The lowest ³Pᵉ level of K¹⁵⁺, by a homotopy in the repulsion

K¹⁵⁺ has four electrons around a clamped point nucleus of charge Z = 19. In the continuum, H = Σᵢ(pᵢ²/2 − 19/rᵢ) + Σᵢ<ⱼ 1/rᵢⱼ hartree. The sector ³Pᵉ has spin 1, L = 1 and even parity, with multiplets at E₁ ≤ E₂ ≤ …. Enclose E₁, starting from the fact that E₃ and the levels below it are at least what they would be without repulsion.

Bounds on energies are rounded outwards (lower ones down, upper ones up). Gaps and distances come from the printed numbers.

In lengths 1/Z, H/Z² = H₀ + λV, where H₀ is hydrogenic, V is the repulsion and λ = 1/Z. As V ≥ 0, each level eₖ(λ) rises with λ, so a lower bound proved at one λ holds at all larger ones. Near λ = 0:
k | configuration | eₖ(0) | slope
1 | 1s²2p² | −5/4 ≥ −1.25000 | 1.7261
2 | 1s²2p3p | −85/72 ≥ −1.18056 | 1.4031
3 | 1s²2p4p | −37/32 ≥ −1.15625 | 1.2706

Temple's inequality needs a lower bound on e₂ above the trial energy. To first order, e₁ passes e₂(0) at Z = 1.7261/0.06944 = 24.9. So we start higher, from ρ = e₃(0), and raise λ, if there's room, until the level beneath has nearly reached ρ. The Lehmann–Goerisch method, in ball arithmetic, then bounds all levels under ρ from below, and the best bound so far on the top one is the next ρ. The trial functions are sums of Gaussians exp(−Σ aᵢⱼ rᵢ·rⱼ) times one component of u × v, with u and v linear in the rᵢ, projected on ³Pᵉ.

1. λ = 0.0161, with ρ = −1.15625 ≤ e₃. First order would put e₂ at −1.1580. With 280 Gaussians (300 s) the Ritz values are −1.22252 and −1.15820, and the lower bounds −1.22255 and −1.15950. The top Ritz value is 0.00195 below ρ, and the new bound on e₂ is 0.00130 below that.

So E₂ ≥ −1.15950Z² for every Z ≤ 62.1. The chain has kept 87% of the distance from e₂(0) to e₃(0). With this ρ, one vector of 240 Gaussians, reoptimized for each Z, gives the following, where gaps are relative to the upper bound's rise above e₁(0).
Z | e₁ ≤ | distance below ρ | e₁ ≥ | gap
18 (Ar¹⁴⁺) | −1.157901 | −0.001599 | no bound | –
19 (K¹⁵⁺) | −1.162557 | 0.003057 | −1.162794 | 0.27%
20 (Ca¹⁶⁺) | −1.166765 | 0.007265 | −1.166862 | 0.12%
22 (Ti¹⁸⁺) | −1.174076 | 0.014576 | −1.174122 | 0.061%

For Z = 19, multiplying by 361 gives −419.7687 ≤ E₁ ≤ −419.6830 and E₂ − E₁ ≥ 1.1. The bare e₂(0) would have been 0.018 too low. No such chain can start above H₀'s continuum, which is no higher than −9/8 in this sector. To first order e₁ gets there at Z = 14.